Stability against breakup of charges (+2, +2, −1, −1, −1) of masses (5, 1.5, 1, 1, 1)

Five point charges move in continuous three-dimensional space, with H = Σ pᵢ²/2mᵢ + Σᵢ<ⱼ qᵢqⱼ/rᵢⱼ and ħ = 1. Particles 1 to 5 have charges +2, +2, −1, −1, −1 and masses 5, 1.5, 1, 1, 1. E is the bottom of the spectrum, at zero total momentum. No exclusion principle is imposed, as if identical particles were bosons or all had different internal states. Labels such as 13 name groups of particles. Is there a bound state, and by how much?

All bounds are rounded outwards (lower ones down, upper ones up), with T and the required −V rounded up. Percentages come from the printed numbers and, except the first trial function's, are rounded down.

By the HVZ theorem the continuum starts at the lowest breakup into two fragments. A trial energy proves binding only against lower bounds on those. A fragment with no attraction counts as 0, and a pair with attraction −g/r and ν = 1/mᵢ + 1/mⱼ has −g²/(2ν). Triples are bounded below by a verified local energy (Barta) or by their pairs, and quadruples by a splitting into triples. Upper bounds come from Gaussians or from their own breakups. Rounded outwards:
13, 14, 15: g = 2, ν = 1.2, energy [−1.6667, −1.6666]
23, 24, 25: g = 2, ν = 5/3, energy −1.2
123, 124, 125: [−1.6711, −1.6666], not shown to be below its pair 13
134, 135, 145: [−2.4128, −2.4082], at least 44% below its pair 13
234, 235, 245: [−1.7514, −1.7482], at least 45% below its pair 23
1234, 1235, 1245: [−2.9404, −2.8666]
1345: [−2.6291, −2.5182]
2345: [−1.9173, −1.8260]

The breakups, up to symmetry, are:
fragments | their charges | energy
134 + 25 | 0, +1 | [−3.6128, −3.6082]
234 + 15 | 0, +1 | [−3.4181, −3.4148]
1234 + 5 | +2, −1 | [−2.9404, −2.8666]
1345 + 2 | −1, +2 | [−2.6291, −2.5182]
2345 + 1 | −1, +2 | [−1.9173, −1.8260]
123 + 45 | +3, −2 | [−1.6711, −1.6666]
345 + 12 | −3, +4 | 0
The lowest is 134 + 25.

A first trial function is exp(−Σ aᵢⱼrᵢⱼ²), with a₁₃ = a₁₄ = a₁₅ = 0.37, a₂₃ = a₂₄ = a₂₅ = 0.070 and the rest zero. Its kinetic energy is (3/2)Σaν ≈ (3/2)(3 × 0.37 × 1.2 + 3 × 0.070 × 5/3) ≈ 2.52. Each ⟨1/r⟩ is √(8/(πΩ)), where Ω is the pair's resistance in a network of conductances aᵢⱼ: Ω₁₂ = 5.663, Ω₁₃ = Ω₁₄ = Ω₁₅ = 2.416, Ω₂₃ = Ω₂₄ = Ω₂₅ = 6.277, Ω₃₄ = Ω₃₅ = Ω₄₅ = 4.545. The potential energy is 4 × 0.6706 − 6 × 1.027 − 6 × 0.6369 + 3 × 0.7485 ≈ −5.06. The total, about −2.54, is 30% short of −3.6128.

Sums of such Gaussians, symmetrized and with every aᵢⱼ locally optimized as a random search adds terms, under a growing cap on their widths, give in ball arithmetic the upper bounds U. Margins are relative, and rounded down.
Gaussians | U | margin below −3.6128 | below −3.6082 (no proof) | seconds
1 | −3.18 | −12.0% | −11.9% | 0.02
4 | −3.65 | 1.02% | 1.15% | 0.1
12 | −3.78 | 4.62% | 4.76% | 0.7
35 | −3.8187 | 5.69% | 5.83% | 2.6
100 | −3.8251 | 5.87% | 6.01% | 8.2
300 | −3.8259 | 5.89% | 6.03% | 49

U first passes −3.6128 with four Gaussians. The system is bound, by at least 0.213. A separate splitting of H into triples gives E ≥ −4.865, so the binding energy is at most 1.26.

In the last trial state (⟨1/r⟩ is rounded so as to raise the energy, and ⟨r⟩ is uncertified):
pairs | qᵢqⱼ | ⟨1/r⟩ | ⟨r⟩ | ⟨r⟩ of the pair alone
12 | +4 | 0.59343 | 2.01 | –
13, 14, 15 | −2 | 1.1593 | 1.40 | 0.900
23, 24, 25 | −2 | 0.86249 | 1.74 | 1.25
34, 35, 45 | +1 | 0.70182 | 1.91 | –
Its potential energy is thus V ≤ −7.6515, and its kinetic energy is found to be T ≤ 1.9892/m₁ + 0.89059/m₂ + 0.94482/m₃ + 0.94482/m₄ + 0.94482/m₅. For other masses the same state, best dilated, gives E ≤ −V²/(4T). That proves binding if it's below each breakup whose fragments don't have opposite charges, since a 1/r tail binds any that do. For a fragment of three or more, lighter particles keep the lower bound, and ones f times as heavy at worst multiply it by f. For example:
change | T | E ≤ | those breakups ≥ | verdict
m₁ × 0.8 | 3.9255 | −3.728 | −3.613 (134 + 25) | bound
m₁ × 1.25 | 3.7465 | −3.906 | −4.216 (134 + 25) | undecided
m₂ × 0.8 | 3.9745 | −3.682 | −3.504 (134 + 25) | bound
m₂ × 1.25 | 3.7073 | −3.947 | −3.856 (13 + 245) | bound
m₃ × 0.8 | 4.0623 | −3.602 | −3.613 (134 + 25) | undecided
m₃ × 1.25 | 3.6371 | −4.024 | −4.216 (134 + 25) | undecided
m₃, m₄ and m₅ × 0.8 | 4.5347 | −3.227 | −3.457 (134 + 25) | undecided
m₃, m₄ and m₅ × 1.25 | 3.2592 | −4.490 | −4.380 (134 + 25) | bound
At the original masses it's enough that −V ≥ 7.4359 > √(4 × 3.8261 × 3.6128). The repulsions add up to at most 4.480 and can only raise thresholds, so they could all be 4.8% stronger.